Weighted Anderson clusters for a spin-(½, 1, ½, 1) Heisenberg branched chain with four sites and two pendant spins per cell

Each cell n ∈ ℤ has spins aₙ, bₙ, cₙ and dₙ of lengths ½, 1, ½ and 1 (ħ = 1), and

H = Σₙ [aₙ·bₙ + bₙ·cₙ + bₙ·bₙ₊₁ + cₙ·dₙ].

Bound the ground-state energy per cell, e, by sharing each coupling among its copies in a finite cluster, equally and then optimally.

Gaps and percentage ranges come from the printed, rounded bounds, and the ranges are rounded outwards (lower ends down, upper ends up).

If the translates of K add up to H, then e is at least K's lowest level. All bounds are verified and rounded outwards. On the consecutive sites b₁, c₁, d₁, a₂, b₂ (written b₁…b₂), equal shares give

K = a₂·b₂ + b₁·c₁ + b₁·b₂ + c₁·d₁.

The sectors of K begin at −3.377 for total spin 0 (4 multiplets), −3.8802 for 1 (9), −2.596 for 2 (8), −0.471 for 3 (4) and 2.5 for 4 (1). So e ≥ −3.881.

On a₁…c₂, equal shares give

K = (1/2) (a₁·b₁ + a₂·b₂ + b₁·c₁ + b₂·c₂) + b₁·b₂ + c₁·d₁.

The lowest sectors of K begin at −3.672 for total spin 0 (13 multiplets), −3.785 for 1 (30), −3.355 for 2 (29) and −2.011 for 3 (17). So e ≥ −3.785.

The lowest multiplet has ⟨a₁·b₁⟩ = −0.81 and ⟨a₂·b₂⟩ = −0.68; ⟨b₁·c₁⟩ = −0.33 and ⟨b₂·c₂⟩ = −0.68. To first order, moving part of a positive coupling to a copy with a higher mean raises the level. Optimizing and rounding gives

K = 0.5 a₁·b₁ + 0.5 a₂·b₂ + 0.75 b₁·c₁ + 0.25 b₂·c₂ + b₁·b₂ + c₁·d₁.

The lowest sectors of K begin at −3.627 for total spin 0, −3.735 for 1, −3.363 for 2 and −2.214 for 3. So e ≥ −3.735.

Matrix-product states of bond dimension χ give e ≤ −3.055 (χ = 2), −3.292 (χ = 4), −3.318 (χ = 8), −3.328 (χ = 16) and −3.330 (χ = 32 to 48). For 10 of the 18 clusters tried, picked by their results, the table has the lower bound with equal shares, that level's total spin, and the bound with optimized shares. A gap is the distance to −3.330 as a fraction of |e| ≈ 3.330.

cluster | spins | states | equal shares | total spin | gap | optimized | gap | time
b₁…b₂ | 5 | 108 | −3.881 | 1 | 17% | −3.881 | 17% | 0.02 s
a₁…b₂ | 6 | 216 | −3.783 | ½ | 14% | −3.773 | 13% | 0.04 s
a₁…c₂ | 7 | 432 | −3.785 | 1 | 14% | −3.735 | 12% | 0.05 s
a₁…d₂ | 8 | 1296 | −3.730 | 0 | 12% | −3.730 | 12% | 0.02 s
a₁…a₃ | 9 | 2592 | −3.730 | ½ | 12% | −3.730 | 12% | 0.03 s
c₁…c₃ | 9 | 2592 | −3.818 | degenerate | 15% | −3.735 | 12% | 0.1 s
b₁…b₃ | 9 | 3888 | −3.551 | 1 | 6.6% | −3.493 | 4.9% | 0.2 s
d₁…d₃ | 9 | 3888 | −3.730 | 1 | 12% | −3.730 | 12% | 0.06 s
a₁…b₃ | 10 | 7776 | −3.528 | ½ | 5.9% | −3.475 | 4.4% | 0.5 s
a₁…c₃ | 11 | 15552 | −3.587 | 0 | 7.7% | −3.475 | 4.4% | 1 s

So −3.475 ≤ e ≤ −3.330. The lower bound comes from the row a₁…b₃, whose shares are listed below. The cluster c₁…c₃, which cuts b₁·c₁, b₁·b₂ on the left and b₃·b₄, c₃·d₃ on the right, leaves an optimized gap of 0.405, which is 2.5 times the 0.163 of b₁…b₃, which cuts a₁·b₁, b₀·b₁ on the left and b₃·c₃, b₃·b₄ on the right. On a₁…c₂ optimizing gains 0.050. With the rest kept equal, reweighting aₙ·bₙ alone recovers 25% of the unrounded gain; bₙ·cₙ alone, 99.7% (separate gains need not add up).

On a₁…b₃, the rounded shares below, listed from left to right, prove e ≥ −3.475. At the optimum, some state of the lowest level gives all copies of a term one mean. The means are uncertified.

term | copies' means at equal shares | new shares | common mean at the optimum | trial state
aₙ·bₙ | −0.84, −0.65, −0.91 | 0.21, 0.71, 0.08 | −0.794 | −0.791
bₙ·cₙ | −0.58, −0.50 | 0.45, 0.55 | −0.529 | −0.512
bₙ·bₙ₊₁ | −1.27, −1.35 | 0.55, 0.45 | −1.265 | −1.139
cₙ·dₙ | −0.85, −0.91 | 0.59, 0.41 | −0.888 | −0.890

The classical energy is −2.5, so fluctuations deepen it by 33.2 to 39.0%. Linear spin-wave theory gives −3.2529, above [−3.475, −3.330].

With coupling J on cₙ·dₙ, the cluster a₁…c₂ has these rounded best shares. The upper bounds use χ ≤ 16.

J | equal-share bound | shares of aₙ·bₙ | bₙ·cₙ | e ≥ | e ≤
0.25 | −3.110 | 0.55, 0.45 | 0.65, 0.35 | −3.102 | −2.731
0.5 | −3.318 | 0.5, 0.5 | 0.7, 0.3 | −3.295 | −2.908
1.5 | −4.270 | 0.5, 0.5 | 0.75, 0.25 | −4.204 | −3.785
2 | −4.762 | 0.5, 0.5 | 0.75, 0.25 | −4.685 | −4.258